Casimir bounds for Cr₁₆ as a sawtooth ring of 8 triangles

All 16 sites are Cr³⁺ (s = 3/2). H = Σ J Sᵢ·Sⱼ over 24 bonds (model values, cm⁻¹):
J = 20 on 1–2, 1–16, 2–3, 3–4, 4–5, 5–6, 6–7, 7–8, 8–9, 9–10, 10–11, 11–12, 12–13, 13–14, 14–15, 15–16
J = 4 on 1–3, 1–15, 3–5, 5–7, 7–9, 9–11, 11–13, 13–15
Bound E₀, the lowest of its 4.3×10⁹ energies, by splitting H into solvable pieces.

Bounds are rounded outwards (lower ones down, upper ones up). Gaps, the slack and its shares come from the printed numbers.

If H is a sum of pieces, E₀ is at least the sum of their lowest eigenvalues. S(A) sums the spins on the sites A, so S(A)² = Σ s(s+1) + 2Σ Sᵢ·Sⱼ. Two such spins of sizes a and b, coupled to c (written a ⊗ b → c), have S(A)·S(B) = [c(c+1) − a(a+1) − b(b+1)]/2. Images are under the 16 symmetries generated by (2 16)(3 15)(4 14)(5 13)(6 12)(7 11)(8 10) and (1 3)(4 16)(5 15)(6 14)(7 13)(8 12)(9 11).

Minimizing each bond, E₀ ≥ −16×20×(3/2)×(3/2 + 1) − 8×4×(3/2)×(3/2 + 1) = −1320. That would need S₁·S(2,3,15,16) = −4×3.75 = −15, below its minimum −10.5.

A star is a site with some of its neighbours. A linear program shares the couplings among stars:
  2 S₁·S(2,3,15,16) ≥ −2×(3/2)×(6 + 1) = −21 [8 images]
  18 S₁·S(2,16) ≥ −18×(3/2)×(3 + 1) = −108 [8 images]
Pairs in several pieces get their full J: 18 + 2 = 20 on 1–2; 2×2 = 4 on 1–3 (and pairs equivalent by symmetry). So E₀ ≥ −8×21 − 8×108 = −1032. No weights do better: ⟨Sᵢ·Sⱼ⟩ = −3 on 1–2, 1–16, 2–3, 3–4, 4–5, 5–6, 6–7, 7–8, 8–9, 9–10, 10–11, 11–12, 12–13, 13–14, 14–15, 15–16; −2.25 on 1–3, 1–15, 3–5, 5–7, 7–9, 9–11, 11–13, 13–15 obeys all such inequalities at this energy. But it makes S(1,2,3)² = 11.25 + 2×(−2×3 − 2.25) = −5.25, below its minimum 0.75.

Adding triangles:
  16 S₁·S(2,16) ≥ −16×(3/2)×(3 + 1) = −96 [8 images]
  2 S(1,2,3)² ≥ 2×(1/2)×(3/2) = 1.5 [8 images]
Pairs in several pieces get their full J: 16 + 4 = 20 on 1–2 (and pairs equivalent by symmetry). Subtract the squares' s(s+1) terms, 48×3.75 = 180. So E₀ ≥ −8×96 + 8×1.5 − 180 = −936.

S(A)², S(B)² and S(A)·S(B) commute, so mixed pieces are solvable too, bonded or not:
  20 S₂·S(1,3) + 2 S(1,3)² is least at 3/2 ⊗ 3 → 3/2: 20×(−6) + 2×12 = −96 [8 images]
Subtract the squares' s(s+1) terms, 32×3.75 = 120. So E₀ ≥ −8×96 − 120 = −888.

Any state's mean energy bounds E₀ from above. A collinear state with 2, 4, 6, 8, 10, 12, 14, 16 down frustrates 1–3, 1–15, 3–5, 5–7, 7–9, 9–11, 11–13, 13–15 and gives −16×45 + 8×9 = −648. In a coupled state Sᵢ acts as gᵢS(A) (projection theorem), with g = 1 at first. Joining A to B adds the energy K times the product S(A)·S(B), where K = Σ J gᵢgⱼ over the bonds between them:
  Align S(2,16) to 3: g = 1/2.
  Align S(5,7) to 3: g = 1/2, inner bonds 4×2.25 = 9.
  Align S(8,10) to 3: g = 1/2.
  Align S(13,15) to 3: g = 1/2, inner bonds 4×2.25 = 9.
  S₁ with S(2,16), 3/2 ⊗ 3 → 3/2: product (3.75 − 3.75 − 12)/2 = −6, K = 2×20×(1/2) = 20, energy −120; g scales by (3.75 − 6)/3.75 = −3/5 and 8/5.
  S(1,2,16) with S₄, 3/2 ⊗ 3/2 → 3: product (12 − 3.75 − 3.75)/2 = 2.25, K = 0, energy 0; g scales by 1/2 and 1/2.
  S(8,10) with S₉, 3 ⊗ 3/2 → 3/2: product (3.75 − 12 − 3.75)/2 = −6, K = 2×20×(1/2) = 20, energy −120; g scales by (12 − 6)/3.75 = 8/5 and −3/5.
  S(13,15) with S₁₄, 3 ⊗ 3/2 → 3/2: product (3.75 − 12 − 3.75)/2 = −6, K = 2×20×(1/2) = 20, energy −120; g scales by (12 − 6)/3.75 = 8/5 and −3/5.
  S₁₁ with S(13,14,15), 3/2 ⊗ 3/2 → 3: product (12 − 3.75 − 3.75)/2 = 2.25, K = 4×(4/5) = 3.2, energy 7.2; g scales by 1/2 and 1/2.
  S(11,13,14,15) with S₁₂, 3 ⊗ 3/2 → 3/2: product (3.75 − 12 − 3.75)/2 = −6, K = 20×(1/2) + 20×(2/5) = 18, energy −108; g scales by (12 − 6)/3.75 = 8/5 and −3/5.
  S(5,7) with S₆, 3 ⊗ 3/2 → 3/2: product (3.75 − 12 − 3.75)/2 = −6, K = 2×20×(1/2) = 20, energy −120; g scales by (12 − 6)/3.75 = 8/5 and −3/5.
  S(1,2,4,16) with S₃, 3 ⊗ 3/2 → 3/2: product (3.75 − 12 − 3.75)/2 = −6, K = 4×(−3/10) + 20×(2/5) + 20×(1/2) = 16.8, energy −100.8; g scales by (12 − 6)/3.75 = 8/5 and −3/5.
  S(5,6,7) with S(11…15), 3/2 ⊗ 3/2 → 3: product (12 − 3.75 − 3.75)/2 = 2.25, K = 0, energy 0; g scales by 1/2 and 1/2.
  S(5,6,7,11…15) with S(8,9,10), 3 ⊗ 3/2 → 3/2: product (3.75 − 12 − 3.75)/2 = −6, K = 2×20×(2/5)×(4/5) + 2×4×(−3/5)×(2/5) = 10.88, energy −65.28; g scales by (12 − 6)/3.75 = 8/5 and −3/5.
  S(1,2,3,4,16) with S(5…15), 3/2 ⊗ 3/2 → 0: product (0 − 3.75 − 3.75)/2 = −3.75, K = 4×(−12/25)×(64/125) + 4×(−3/5)×(16/25) + 20×(16/25)×(4/5) + 20×(64/125)×(16/25) = 44608/3125, energy −53.5296.
So E₀ ≤ 2×9 − 4×120 + 7.2 − 108 − 100.8 − 65.28 − 53.5296 = −782.4096, with S = 0.

method | certified E₀ | relative gap to −848.67
24 bonds | ≥ −1320.00 | 56%
+ 96 stars | ≥ −1032.00 | 22%
+ 8 triangles | ≥ −936.00 | 10%
8 pieces as above | ≥ −888.00 | 4.6%
SDP, ⟨O†O⟩ ≥ 0 for O linear in the spins (12 moments, <0.1 s) | ≥ −1080.01 | 27%
SDP, O quadratic (518 moments, 1 s) | ≥ −856.75 | 0.95%
collinear | ≤ −648.00 | 24%
coupled | ≤ −782.40 | 7.8%
matrix-product state (80 multiplets kept, S = 0, 2 s) | ≤ −848.67 | 0

Uncertified ⟨Sᵢ·Sⱼ⟩, averaged over images, in the matrix-product state (coupled state in brackets): −2.83 (−2.61) on 1–2, 1.80 (1.67) on 1–3. The last split's slack, −848.67 + 888 = 39.33, divides among its pieces by how far their means in that state (from unrounded correlations) exceed their minima:
piece | mean | minimum | share with images
20 S₂·S(1,3) + 2 S(1,3)² | −91.08 | −96 | 100%